Boundary terms in a cluster bound for the t–J model on a chain with hexagons and five sites per cell at n = 4/5

Spin-½ electrons move on an infinite one-dimensional lattice with sites A, B, C, D and E in each cell, and the operators c are projected so that no site is doubly occupied. Each cell's bonds, with the far end's cell offset in brackets, are of four types:
  α: A–D, C–D
  β: A–E, B–C
  γ: B–E(1), E–B(1)
  δ: D–D(1)
Coordination numbers are 2 for A and C, 3 for B and E, and 4 for D.

  H = Σ_bonds [−t T_ij + J(S_i·S_j − (1/4) n_i n_j)],

with T_ij = Σ_σ (c†_iσ c_jσ + h.c.), n_i = n_i↑ + n_i↓ and S_i the spin at i. Here t = 1 and J = 1.5. There are n = 4/5 electrons per site, or 4 per cell, and e is the ground-state energy per site.

Take the cluster A0 B0 C0 D0 A1 C1 D1 E1, with sites numbered 1 to 8 in that order. Sites are named by position, so B1 is site B of cell 1. Which equalities between the means of equivalent operators raise its lower bound on e most, starting from equal weights?

Bounds are rounded outwards (lower ones down, upper ones up). Gaps and percentages come from the printed numbers.

Averaging a ground state over the lattice's symmetries keeps its energy and gives equivalent terms equal means. The equivalent sites are A ~ C and B ~ E. So if a cluster operator h has the same total coefficient, for each type of term, as one cell of H − μ Σ n_i, then 5e − 4μ = ⟨h⟩, which is at least the lowest level λ of h over all sectors of particle number and Sᶻ. Each bound has its own best μ, and a cluster's means refer to a mixture of the lowest states of h with the right density. The cluster has the bonds α 14 34 57 67, β 23 58, γ 28, δ 47. Equal weights give
  h = −0.5(T_14 + T_34 + T_57 + T_67) − (T_23 + T_47 + T_58) − 2 T_28 + 0.75(S_1·S_4 + S_3·S_4 + S_5·S_7 + S_6·S_7) − 0.1875(n_1 n_4 + n_3 n_4 + n_5 n_7 + n_6 n_7) + 1.5(S_2·S_3 + S_4·S_7 + S_5·S_8) − 0.375(n_2 n_3 + n_4 n_7 + n_5 n_8) + 3 S_2·S_8 − 0.75 n_2 n_8 − μ[0.5(n_1 + n_3 + n_4 + n_5 + n_6 + n_7) + (n_2 + n_8)],
and e ≥ −1.4190 at μ ≈ −0.24. The largest sector has 560 states. Some of the means that should agree are (uncertified)
  T_14 0.503, T_34 0.257;
  S_1·S_4 −0.217, S_3·S_4 −0.196;
  n_1 n_4 0.382, n_3 n_4 0.671;
  n_1 0.534, n_3 0.837.

Upper bounds come from trial states. Uncorrelated sites, filled at random, have energy −0.336. A Fermi sea with one fixed spin direction on each site in a doubled cell (a net spin of 0.10 per site, densities that differ by up to 0.75 on equivalent sites) gives e ≤ −0.9137. Matrix-product states of bond dimension 16, 40 and 100 give e ≤ −1.1648, −1.1947 and −1.2070. A gap is the distance from a lower bound to −1.2070, relative to the energy −0.336 + 1.2070 = 0.8710 gained over the uncorrelated sites.

If operators F and G are equivalent in the lattice, a multiple of F − G may be added to h, and the best one forces ⟨F⟩ = ⟨G⟩. Below, operators are averaged over the permutations generated by (1 6)(2 8)(3 5)(4 7). We write S_ij = ½ c†_i σ c_j + h.c. (σ being the Pauli matrices). For the five types of operator whose means disagree most, among simple ones on up to three orbitals, imposing just the most violated relation gives
  n_3 n_5 − n_1 n_6, with mean 0.392: e ≥ −1.4148;
  n_3 n_4 n_5 − n_1 n_4 n_6, with mean 0.344: e ≥ −1.4143;
  n_3 − n_1, with mean 0.303: e ≥ −1.4149;
  n_3 T_17 − n_1 T_37, with mean 0.295: e ≥ −1.4087;
  T_17 − T_37, with mean 0.291: e ≥ −1.4095.
Each step below makes such trials and keeps the best, reoptimizing all coefficients. An arrow is a translation, and ~ another symmetry.
step | F | G | their sites | ⟨F⟩, ⟨G⟩ before | both after | lower bound | its rise as a share of the starting gap
1 | n_3 T_17 | n_1 T_37 | C0 A0 D1 ~ A0 C0 D1 | 0.216, −0.079 | 0.026 | −1.4087 | 4.9%
2 | n_3 n_4 n_7 | n_1 n_4 n_7 | C0 D0 D1 ~ A0 D0 D1 | 0.552, 0.336 | 0.490 | −1.4065 | 1.0%
3 | S_3·S_4 | S_1·S_4 | C0 D0 ~ A0 D0 | −0.168, −0.304 | −0.225 | −1.3982 | 3.9%
4 | S_3·S_5 | S_1·S_6 | C0 A1 ~ A0 C1 | −0.063, −0.185 | −0.065 | −1.3961 | 1.0%
5 | n_3 T_67 | n_1 T_57 | C0 C1 D1 ~ A0 A1 D1 | 0.313, 0.248 | 0.275 | −1.3935 | 1.2%
6 | S_1·S_36 | S_3·S_15 | A0 C0 C1 ~ C0 A0 A1 | 0.123, 0.045 | 0.073 | −1.3930 | 0.2%
7 | T_14 | T_34 | A0 D0 ~ C0 D0 | 0.383, 0.372 | 0.378 | −1.3926 | 0.2%
8 | n_3 T_47 | n_1 T_47 | C0 D0 D1 ~ A0 D0 D1 | 0.210, 0.203 | 0.205 | −1.3925 | 0.05%
9 | S_1·S_35 | S_3·S_16 | A0 C0 A1 ~ C0 A0 C1 | 0.107, 0.096 | 0.101 | −1.3921 | 0.2%
10 | S_4·S_35 | S_4·S_16 | D0 C0 A1 ~ D0 A0 C1 | −0.019, −0.029 | −0.023 | −1.3920 | 0.05%
11 | n_3 S_1·S_4 | n_1 S_3·S_4 | C0 A0 D0 ~ A0 C0 D0 | −0.063, −0.071 | −0.066 | −1.3917 | 0.1%
12 | S_4·S_67 | S_4·S_57 | D0 C1 D1 ~ D0 A1 D1 | −0.085, −0.092 | −0.089 | −1.3916 | 0.05%
13 | n_1 T_36 | n_3 T_15 | A0 C0 C1 ~ C0 A0 A1 | −0.225, −0.231 | −0.234 | −1.3915 | 0.05%
14 | S_4·S_36 | S_4·S_15 | D0 C0 C1 ~ D0 A0 A1 | −0.005, −0.009 | −0.008 | −1.3914 | 0.05%

At step 3 the largest mismatch, 0.154 between S_3·S_5 and S_1·S_6, would have gained 0.0041, against 0.0083 for the one kept. Steps 1, 2, 4, 5, 6, 8, 9, 10, 11, 12, 13 and 14 bring in operators that h did not contain. Rounded to three decimals, the final certificate, at μ = −0.365, adds to h
  0.076(n_3 T_17 − n_1 T_37) + 0.357(n_3 n_4 n_7 − n_1 n_4 n_7) + 1.15(S_3·S_4 − S_1·S_4) + 0.035(S_3·S_5 − S_1·S_6) + 0.045(n_3 T_67 − n_1 T_57) + 0.222(S_1·S_36 − S_3·S_15) + 0.672(T_14 − T_34) + 0.13(n_3 T_47 − n_1 T_47) + 0.04(S_1·S_35 − S_3·S_16) + 0.396(S_4·S_35 − S_4·S_16) + 0.509(n_3 S_1·S_4 − n_1 S_3·S_4) + 0.269(S_4·S_67 − S_4·S_57) + 0.13(n_1 T_36 − n_3 T_15) + 0.158(S_4·S_36 − S_4·S_15).
With 0, 1, 2, … electrons the lowest levels are about 0.00, −2.18, −3.92, −4.68, −5.32, −5.41, −5.497, −5.497, −5.496. The proved minimum gives e ≥ [−5.4975 − 0.365 × 4]/5 = −1.3915. A separate certificate, not shown, has less rounded coefficients, and its own minimum over all particle numbers gives −1.3914.

Optimizing the weights of H's terms imposes 4 relations and gives −1.3955. Whole families add to that:
family | more relations | lower bound | share of that gap closed
+ n_k S_i·S_j | 14 | −1.3916 | 2.1%
+ S_k·S_ij | 14 | −1.3916 | 2.1%
+ n_k T_ij | 14 | −1.3929 | 1.4%
+ T_ij | 2 | −1.3934 | 1.1%
+ S_i·S_j | 2 | −1.3940 | 0.8%
+ the families on up to two orbitals together | 6 | −1.3925 | 1.6%
+ the families on up to three orbitals together | 52 | −1.3909 | 2.4%
The single families' largest mismatches at the optimized weights are n_4 S_3·S_5 −0.061 against n_4 S_1·S_6 −0.198; S_1·S_36 0.133 against S_3·S_15 0.049; n_1 T_35 0.017 against n_3 T_16 −0.147; T_35 −0.029 against T_16 −0.207; S_3·S_5 −0.060 against S_1·S_6 −0.212.
The families n_i n_j and n_k n_i n_j, with six relations in all, gain next to nothing alone and have no row. The last row took 2 s from a warm start, and the 14 chosen relations reach 98% of its gain over their starting point.

The gap 0.1839 of the best bound splits among the terms of H by the difference of their uncertified means:
term | coefficient per site | mean in the bound | in the best trial state | part of the gap
T_ij on α bonds | −0.4 | 0.375 | 0.401 | −0.010
S_i·S_j on α bonds | 0.6 | −0.212 | −0.240 | −0.017
S_i·S_j on β bonds | 0.6 | −0.169 | −0.259 | −0.054
n_i n_j on β bonds | −0.15 | 0.595 | 0.614 | −0.003
T_ij on γ bonds | −0.4 | 0.224 | 0.154 | 0.028
S_i·S_j on γ bonds | 0.6 | −0.515 | −0.255 | 0.156
T_ij on δ bonds | −0.2 | 0.249 | 0.170 | 0.016
S_i·S_j on δ bonds | 0.3 | −0.325 | −0.125 | 0.060
n_i n_j on δ bonds | −0.075 | 0.688 | 0.637 | 0.004
Three smaller terms, not listed, make up 0.004.

Result: −1.3909 ≤ e ≤ −1.2070, a gap of 21%. The lower bound comes from adding the families on up to three orbitals together, by a separate certificate that is not shown. The best mean-field energy found, −0.9137, is too high by 0.2933 to 0.4772.